⁵⁶Ni in Elliott's model with Majorana exchange and pairing: Casimir bounds

⁵⁶Ni is modelled as eight protons and eight neutrons in the pf shell, a finite basis of ten oscillator orbitals, outside ⁴⁰Ca. In MeV,
H = −0.02 Q·Q − 0.2 M − 0.2 P,
where Q = Σ √(16π/5) r²Y₂ is Elliott's quadrupole operator within the shell (oscillator length 1), M sums the exchange of positions over all pairs, and P is isovector pairing, which has the eigenvalue 10 on one fully coherent L = S = 0 pair. Bound the ground-state energy E.

After allowing for any numerical error, bounds are rounded outwards (lower ones down, upper ones up). Gaps come from the printed numbers.

E is at least the sum of the terms' separate minima, which group theory bounds. Q·Q = 4C − 3L(L + 1) ≤ 4C, with the SU(3) Casimir C = λ² + μ² + λμ + 3λ + 3μ. The orbital symmetry is a Young diagram of 16 boxes, with at most four columns (for the four spin–isospin states). Its greatest C comes from giving its rows to orbitals (n_z, n_x, n_y) in an extreme order, with λ = Σ(n_z − n_x) and μ = Σ(n_x − n_y). For [4 4 4 4],
4·(3,0,0) + 4·(2,1,0) + 4·(2,0,1) + 4·(1,2,0) = (32, 12, 4), so (λ, μ) = (20, 8) and C = 708.
Another order gives 4·(3,0,0) + 4·(2,1,0) + 4·(1,2,0) + 4·(0,3,0) = (24, 24, 0), so (λ, μ) = (0, 24) and C = 648.
M is fixed by the diagram, as pairs in a row minus pairs in a column: 24 − 24 = 0.
The best eight of the 48 diagrams are:
diagram | quanta | (λ, μ) | C | M | −0.08 C − 0.2 M
[4 4 4 4] | (32, 12, 4) | (20, 8) | 708 | 0 | −56.64
[4 4 4 3 1] | 4·(3,0,0) + 4·(2,1,0) + 4·(2,0,1) + 3·(1,2,0) + (1,1,1) = (32, 11, 5) | (21, 6) | 684 | −4 | −53.92
[4 4 4 2 2] | 4·(3,0,0) + 4·(2,1,0) + 4·(2,0,1) + 2·(1,2,0) + 2·(1,1,1) = (32, 10, 6) | (22, 4) | 666 | −6 | −52.08
[4 4 4 2 1 1] | 4·(3,0,0) + 4·(2,1,0) + 4·(2,0,1) + 2·(1,2,0) + (1,1,1) + (1,0,2) = (32, 9, 7) | (23, 2) | 654 | −8 | −50.72
[4 4 3 3 2] | 4·(3,0,0) + 4·(2,1,0) + 3·(2,0,1) + 3·(1,2,0) + 2·(1,1,1) = (31, 12, 5) | (19, 7) | 621 | −8 | −48.08
[4 4 3 3 1 1] | 4·(3,0,0) + 4·(2,1,0) + 3·(2,0,1) + 3·(1,2,0) + (1,1,1) + (1,0,2) = (31, 11, 6) | (20, 5) | 600 | −10 | −46
[4 4 4 1 1 1 1] | 4·(3,0,0) + 4·(2,1,0) + 4·(2,0,1) + (1,2,0) + (1,1,1) + (1,0,2) + (0,3,0) = (31, 10, 7) | (21, 3) | 585 | −12 | −44.4
[4 4 3 2 2 1] | 4·(3,0,0) + 4·(2,1,0) + 3·(2,0,1) + 2·(1,2,0) + 2·(1,1,1) + (1,0,2) = (31, 10, 7) | (21, 3) | 585 | −12 | −44.4

The SO(5) quasi-spin Casimir gives P = (16 − v)(30 − v)/8 + [t(t + 1) − T(T + 1)]/2, when v nucleons of isospin t are unpaired. For T ≥ 0, its greatest values are 60 at (v, t, T) = (0, 0, 0), 57 at (0, 0, 2), 50 at (0, 0, 4), 50 at (2, 1, 0) and 49 at (2, 1, 1). Together, E ≥ −56.64 − 0.2·60 = −68.64 MeV.

The density-matrix conditions DQG (⟨O†O⟩ ≥ 0 for O quadratic in the nucleon operators) and T1, T2 (⟨O†O + OO†⟩ ≥ 0 for cubic O) treat the terms together. The caps Q·Q ≤ 2832, M ≤ 0 and P ≤ 60 can be added to them. Gaps to the best upper bound are shares of the quadrupole energy's cap, 56.64 MeV, and the relaxations' means are uncertified.
method | bound | gap | ⟨Q·Q⟩ | ⟨M⟩ | ⟨P⟩ | time
separate minima | ≥ −68.64 | 23% | – | – | – | –
DQG | ≥ −98.92 | 76% | 4381.16 | −0.30 | 56.78 | 0.2 s
DQG, caps | ≥ −68.64 | 23% | 2832.00 | 0.00 | 60.00 | 0.2 s
DQG, T1, T2 | ≥ −64.40 | 15% | 2923.05 | −0.74 | 30.40 | 29 s
DQG, T1, T2, caps | ≥ −63.61 | 14% | 2832.00 | −0.87 | 35.68 | 34 s
Hartree–Fock | ≤ −55.75 | – | 2667.96 | 0 | 12.00 | 0.2 s

The DQG optimum exceeds Q·Q's cap by 1549.16. Adding one cap alone raises its bound to −68.65 for Q·Q, and the others change nothing to these digits. With T1 and T2, the optimum exceeds Q·Q's cap by 91.05. In the best trial state, the terms fall short of their caps by 0.02·(2832 − 2667.96) ≈ 3.28 MeV (Q·Q), 0.2·(0 − 0) ≈ 0 MeV (M) and 0.2·(60 − 12.00) ≈ 9.60 MeV (P). In all, −63.61 ≤ E ≤ −55.75 MeV, with the lower bound from the row for DQG, T1, T2 and caps, whose own certificate isn't printed. Since no other term can pass its cap, the ground state has ⟨Q·Q⟩ ≥ (55.75 − 0.2·0 − 0.2·60)/0.02 ≥ 2187.